Inner projections for two particles on a 4-sphere, with Lorentzian repulsion

Two spin-½ fermions on the surface of a 4-sphere in ℝ⁵ have H = −½(∇₁² + ∇₂²) + V, with V = 8/(0.25 + r²) along the chord r, for unit radius. E is the second level of symmetry ¹S, whose states are functions of r alone.

Bounds are rounded outwards (lower ones down, upper ones up). Gaps come from the printed numbers.

Write the state as f(r) times the free state with orbital momenta 0 and 0. On f, H = K + V, and means ⟨…⟩ have the weight r³(4 − r²) on [0, 2]. Here Krᵏ = ¼k(k + 6) rᵏ − k(k + 2) rᵏ⁻², so Kr² = −8 + 4r² and Kr³ = −15r + (27/4)r³. Its levels are 0, 4, 10, 18, … ⟨Krᵏ⟩ = 0 and ⟨r⟩ = 48/35 give ⟨r²⟩ = 2, ⟨r³⟩ = 64/21, ⟨r⁴⟩ = 24/5, ⟨r⁵⟩ = 256/33, ⟨r⁶⟩ = 64/5, ⟨r⁷⟩ = 3072/143 and ⟨r⁸⟩ = 256/7.

Schwarz's inequality gives V ≥ |g⟩⟨g|/⟨g²/V⟩ for any g. Choosing g = (K − ε)f makes this weaker repulsion solvable: it lifts as many of K's levels above ε as the quadratic form G = ⟨fg⟩ + ⟨g²/V⟩ has negative directions. Try f = 1 − (1/2)r², with Kf = 4 − 2r² and 1/V = (0.25 + r²)/8:
⟨f²⟩ = ⟨1 − r² + (1/4)r⁴⟩ = 1 − 2 + 6/5 = 1/5
⟨(0.25 + r²)f²⟩ = ⟨1/4 + (3/4)r² − (15/16)r⁴ + (1/4)r⁶⟩ = 1/4 + 3/2 − 9/2 + 16/5 = 9/20.
So G = (9/160)(ε − 4)² − (1/5)(ε − 4), negative from 4.000 to 7.556. Hence E ≥ 7.555.

At ε = 9.053, one of two levels must be lifted:
f = 1 + 5.75r² − 3.86r³
g = −55.053 + 57.9r − 29.05475r² + 8.88958r³
⟨fg⟩ ≈ −24.8597
⟨g²/V⟩ ≈ 24.8555.
G ≈ −0.0042 < 0, so E ≥ 9.053. Bazley's projection on 2, 3, 4, 8 and 16 of K's eigenfunctions gives 8.834, 9.0628, 9.06856, 9.0695197 and 9.069523827.

Building f from the first n of 1, r², r³, …, with Rayleigh–Ritz in the same, encloses E. Gaps are relative to V's shift of this level, about 5.07.
n | lower | upper | gap | time
3 | 9.053 | 9.081 | 0.55% | 50 ms
4 | 9.069498 | 9.069534 | 0.00071% | 20 ms
6 | 9.0695221 | 9.0695242 | 4.1×10⁻⁵% | 30 ms
8 | 9.069523776 | 9.069523833 | 1.1×10⁻⁶% | 40 ms
So, with Bazley's lower bound, 9.069523827 ≤ E ≤ 9.069523833.